Diffusion coefficient of an exclusion process with longer or concerted jumps

Each site of an infinite chain is empty (0) or holds a particle (1). Strings of adjacent sites change at these rates:
0100 ⇌ 0010: 4 both ways
0101 ⇌ 0011: 1 both ways
1100 ⇌ 1010: 1 both ways
1101 ⇌ 1011: 2 both ways
1000 ⇌ 0001: 1 both ways
In equilibrium the sites are independent, and 0, 1 have probabilities 1/4, 3/4. Particles are conserved, so there is no gap: if nothing else is conserved, hydrodynamics predicts that a wave of small wave number k relaxes at the rate Dk². Bound the Green–Kubo coefficient D.

Bounds are rounded outwards (lower ones down, upper ones up). Percentages come from the printed bounds, and the one after “at least” is rounded down.

The density is 3/4, and the particle number's variance per site is χ = 3/16. By the Varadhan–Spohn formula, Dχ is the infimum of ΣPc(d + δG)². The sum is over the forward moves, of probability P, rate c and particle displacement d, and δG is the change in any weighted count G of local patterns. G = 0 gives Dχ ≤ (3/256)(4) + (9/256) + (9/256) + (27/256)(2) + (3/256)(9) = 111/256, so D ≤ 37/16.

Upper bounds. Let N count a pattern, with * for any site. Scaling one count optimally removes b²/A, where b = ΣPc·d·δG and A = ΣPc·δG². For G = N(1*11) − N(11*1), the flux Pc, in units of 1/1048576, splits by (d, δG) as (1, −1): 30240, (1, 0): 244704, (1, 1): 52704, (1, 2): 16416, (3, −2): 243, (3, −1): 2484, (3, 0): 6834, (3, 1): 2484, (3, 2): 243. The distinct gains from a pattern of up to 4 sites that contains no 0, alone or less its mirror image:
G | b | A | D ≤
N(1*11) | 27/1024 | 0.1277 | 2.284
N(1*11) − N(11*1) | 27/512 | 1215/8192 | 2.213

Lower bounds. Take other reversible rates a, of either sign, on the same moves, such that forward minus backward rates in a window equal h(window less its last site) − h(window less its first). Then ΣPa·δG = 0 for every G, and Cauchy–Schwarz gives Dχ ≥ (ΣPad)²/Σ(Pa²/c).
With each rule padded to 4 sites, take a = 1 for 0100→0010, 2 for 0101→0011, 2 for 1100→1010, 3 for 1101→1011, 5 for 1000→0001. Then h = 5[**1] + 6[*1*] − 4[*11] + 5[1**] − 6[1*1] − 4[11*] + 5[111], where brackets test a pattern. So Dχ ≥ (165/256)²/(1077/1024), and D ≥ 2.106.
With each rule padded to 6 sites, take a = 14 for 001000→000100, 9 for 001001→000101, 9 for 101000→100100, 4 for 101001→100101, 6 for 001010→000110, 7 for 001011→000111, 4 for 101010→100110, 5 for 101011→100111, 6 for 011000→010100, 4 for 011001→010101, 7 for 111000→110100, 5 for 111001→110101, 7 for 011010→010110, 8 for 011011→010111, 8 for 111010→110110, 9 for 111011→110111, 9 for 010000→000010, 12 for 010001→000011, 12 for 110000→100010, 15 for 110001→100011. Then h = 9[***1*] + 3[***11] + 23[**1**] − 5[**1*1] − 14[**11*] + 3[**111] + 9[*1***] + 5[*1**1] − 6[*1*1*] − 9[*1*11] − 14[*11**] + 12[*111*] + 3[*1111] − 3[1***1] + 5[1**1*] − 5[1*1**] + 6[1*1*1] − 3[1*111] + 3[11***] − 9[11*1*] + 3[11*11] + 3[111**] − 3[111*1] + 3[1111*]. So Dχ ≥ (465/256)²/(66849/8192), and D ≥ 2.156.

Optimizing over all patterns, or all such rates, within a window:
sites | independent choices of a | D ≥ | D ≤ | seconds
2 | – | – | 2.313 | <0.01
3 | – | – | 2.313 | <0.01
4 | 3 | 2.107 | 2.213 | <0.01
5 | – | – | 2.206 | 0.02
6 | 6 | 2.157 | 2.2012 | 0.2
7 | – | – | 2.2000 | 0.3
8 | 16 | 2.188 | 2.1994 | 1
10 | 54 | 2.1946 | – | 1

So 2.1946 ≤ D ≤ 2.1994, a width of 0.22% of the upper bound. The uncorrelated estimate G = 0 is too high by at least 5.1%. With the same rates at other densities (a on 8 sites, G on 7):
density | bound from G = 0 | D ≥ | D ≤
1/4 | 7.813 | 7.660 | 7.696
1/2 | 4.250 | 4.001 | 4.039
9/10 | 1.930 | 1.904 | 1.906
27/28 | 1.946 | 1.941 | 1.942